Bose–Hubbard model on the plane of coupled ladders at fixed chemical potential: moment bootstrap

Each site of the infinite plane of coupled ladders (a square lattice whose horizontal bonds are, column by column, rungs and links) holds any number of bosons, n = b†b. A site has 2 leg bonds, 1 rung bond and 1 link bond.
H = −Σ_leg (b_i†b_j + h.c.) − 2 Σ_rung (b_i†b_j + h.c.) − 0.1 Σ_link (b_i†b_j + h.c.) + 4 Σ n_i(n_i − 1) − 3 Σ n_i.
Bound e, the lowest energy per site over all particle numbers.

Bounds and proved ranges are rounded outwards (lower ends down, upper ends up). Gaps come from the rounded bounds.

For a first lower bound, dropping (b_i − b_j)†(b_i − b_j) ≥ 0 from every bond leaves 4n(n − 1) − 7.1n on each site. For n = 0, 1, 2, … this convex function starts 0, −7.1, −6.2, 2.7, so e ≥ −7.1.

Trial states give the upper bounds −4.730 from a mean-field product with ⟨n⟩ = 1.19 and |⟨b⟩| = 0.98; −4.886 from a product of clusters of 4 sites.

The bootstrap works with the moments of a large periodic lattice's ground state, which stays a ground state when averaged over the space group, complex conjugation and the global phase. Let 1 be a neighbour of site 0 across a leg bond, 2 be a neighbour across a rung bond and 3 be a neighbour across a link bond, and average over the choices. Then
e = −3⟨n⟩ + 4⟨b†²b²⟩ − 2⟨b₀†b₁⟩ − 2⟨b₀†b₂⟩ − 0.1⟨b₀†b₃⟩.
Minimizing this under constraints that the ground state obeys gives a lower bound. For any operators O, the matrix ⟨O†O′⟩ is positive (positivity), and ⟨[H, O]⟩ = 0 (stationarity). As no O can lower the energy, the matrix G(O, O′) = ½⟨O†[H, O′] + O′†[H, O]⟩ is positive too (stability). For example,
G(b, b) = 3⟨n⟩ − 8⟨b†²b²⟩ + 2⟨b₀†b₁⟩ + 2⟨b₀†b₂⟩ + 0.1⟨b₀†b₃⟩
G(b†, b†) = −3 + 13⟨n⟩ + 8⟨b†²b²⟩ − 2⟨b₀†b₁⟩ − 2⟨b₀†b₂⟩ − 0.1⟨b₀†b₃⟩
G(n, n) = 2⟨b₀†b₁⟩ + 2⟨b₀†b₂⟩ + 0.1⟨b₀†b₃⟩
G(b², b²) = −2⟨b†²b²⟩ − 16⟨b†³b³⟩ + 4⟨b₀†²b₀b₁⟩ + 4⟨b₀†²b₀b₂⟩ + 0.2⟨b₀†²b₀b₃⟩
G(b†b², b†b²) = −5⟨b†²b²⟩ − 21⟨b†³b³⟩ − 8⟨b†⁴b⁴⟩ + 4⟨b₀†²b₀b₁⟩ + 4⟨b₀†²b₀b₂⟩ + 0.2⟨b₀†²b₀b₃⟩ + 2⟨b₀†³b₀²b₁⟩ + 2⟨b₀†³b₀²b₂⟩ + 0.1⟨b₀†³b₀²b₃⟩
G(b†², b†²) = 4 + 104⟨n⟩ + 98⟨b†²b²⟩ + 16⟨b†³b³⟩ − 8⟨b₀†b₁⟩ − 8⟨b₀†b₂⟩ − 0.4⟨b₀†b₃⟩ − 4⟨b₀†²b₀b₁⟩ − 4⟨b₀†²b₀b₂⟩ − 0.2⟨b₀†²b₀b₃⟩
G(b, b†b²) = −5⟨b†²b²⟩ − 8⟨b†³b³⟩ + 2⟨b₀†²b₀b₁⟩ + 2⟨b₀†²b₀b₂⟩ + 0.1⟨b₀†²b₀b₃⟩

The first rung is positivity for the operators 1, b₀², b₀³, and b, b† and n on site 0 and its 4 neighbours. Later rungs add stationarity and stability, which grow with the moments in use, and these groups of operators with their adjoints (not counting any that the first rung has):
hops (8 operators): b_i†b_j, n_j on bonds at site 0
far (40 operators): b within three steps
two-step (28 operators): b_i†b_k for two-step paths that contain site 0
cubics (42 operators): b_i, n_i b_i, n_i b_j, b_i†b_j² on the hops' bonds
pairs (17 operators): b_i², b_i b_j there
quartics (25 operators): b_i†²b_i², b_i†²b_i b_j, n_i n_j there
integers: ⟨O†(n₀ − m)(n₀ − m − 1)O′⟩ is positive, for m = 0…3 and O of degree 2 or less
Each dual certificate is checked in interval arithmetic. Its residual is controlled by a priori bounds ⟨b†ᵏbᵏ⟩ ≤ 1.9, 1.7, 1.3, 1.3, … for k = 1, 2, …, which follow from G(bᵏ, bᵏ) ≥ 0.

Each row keeps the earlier constraints. Where there was a choice, the first column shows the gap that each candidate would leave, and the best was taken. Gaps to −4.886 are relative to the size of the best trial state's hopping energy, which is 3.99.
gap if added | added | moments | largest matrix | e ≥ | gap | seconds (other candidates excluded)
– | first rung | 17 | 6 | −7.701 | 71% | 0.03
– | stationarity and stability | 31 | 6 | −7.701 | 71% | 0.02
hops 16%, far 71%, two-step 40%, cubics 20%, pairs 71%, quartics 50%, integers 55% | hops | 165 | 14 | −5.529 | 16% | 0.07
far 16%, two-step 12%, cubics 11%, pairs 12%, quartics 9.1%, integers 16% | quartics | 379 | 39 | −5.251 | 9.1% | 0.2
far 9.1%, two-step 6.4%, cubics 8.4%, pairs 9.1%, integers 8.8% | two-step | 821 | 67 | −5.141 | 6.4% | 1
far 6.2%, cubics 5.8%, pairs 6.2%, integers 6.3% | cubics | 1274 | 67 | −5.116 | 5.8% | 3
far 4.6%, pairs 5.7%, integers 5.7% | far | 2023 | 67 | −5.069 | 4.6% | 10
pairs 4.6%, integers 4.6% | integers | 2055 | 67 | −5.069 | 4.6% | 12
– | pairs | 2055 | 67 | −5.069 | 4.6% | 12
The last rung has 244 stationarity equations. Its gap is 11%* without quartics, 9.2% without stability, 6.3% without hops, 6.0% without cubics, 5.9% without two-step, 5.7% without far, 4.7% without stationarity and still 4.6% without integers or without pairs. An asterisk means that the solver stalled short of the optimum, and the entry is the best that was certified with those constraints or some of them.

Some optimal moments of the first and last rungs follow. They are uncertified, and quantities at an optimum use their unrounded values. Extremizing a moment on the last rung, with the energy held below the best trial state's, proves a range for it. A dash marks a first-rung moment that isn't in e, or a range that wasn't calculated.
moment | first rung | last rung | proved range
⟨n⟩ | 1.39 | 1.21 | 1.07 to 1.33
⟨b†²b²⟩ | 0.54 | 0.66 | 0.42 to 0.86
⟨b₀†b₁⟩ | 1.39 | 0.96 | 0.73 to 1.08
⟨b₀†b₂⟩ | 1.387 | 1.030 | –
⟨b₀†b₃⟩ | 1.387 | 0.764 | –
⟨n₀n₁⟩ | – | 1.393 | –
⟨b†³b³⟩ | – | 0.131 | –
At the last optimum, G(b, b†b²)² ≤ G(b, b) G(b†b², b†b²) reads 0.911² ≤ 2.44 × 1.71. The density is strictly between 1 and 2, which excludes a Mott insulator of integer filling. Maximizing e under the same constraints, with no trial state, gives e ≤ −2.897. In all, −5.069 ≤ e ≤ −4.886. Fitted to the last rung's moments, the operator A ≈ b₀ + 0.98n₀b₀ − 0.31 Σ_leg b_j − 0.87 Σ_rung b_j − 0.025 Σ_link b_j + 0.028n₀ Σ_leg b_j + 0.096n₀ Σ_rung b_j − 0.0083n₀ Σ_link b_j − 0.081 Σ_leg n_j b_j − 0.35 Σ_rung n_j b_j − 0.033 Σ_link n_j b_j has ⟨A†A⟩ = 0.0049 before rounding, against 1.2 for its first term alone, so its square is a nearly tight constraint.

With stationarity, stability, hops, quartics and two-step added, at other chemical potentials:
coefficient of Σ n | e ≥ | trial state's e | ⟨n⟩
1 | −1.34 | −1.13 | 0.45 to 0.85
−1 | −3.00 | −2.74 | 0.69 to 1.12
−5 | −7.84 | −7.54 | 1.20 to 1.64
−7 | −11.06 | −10.73 | 1.46 to 1.90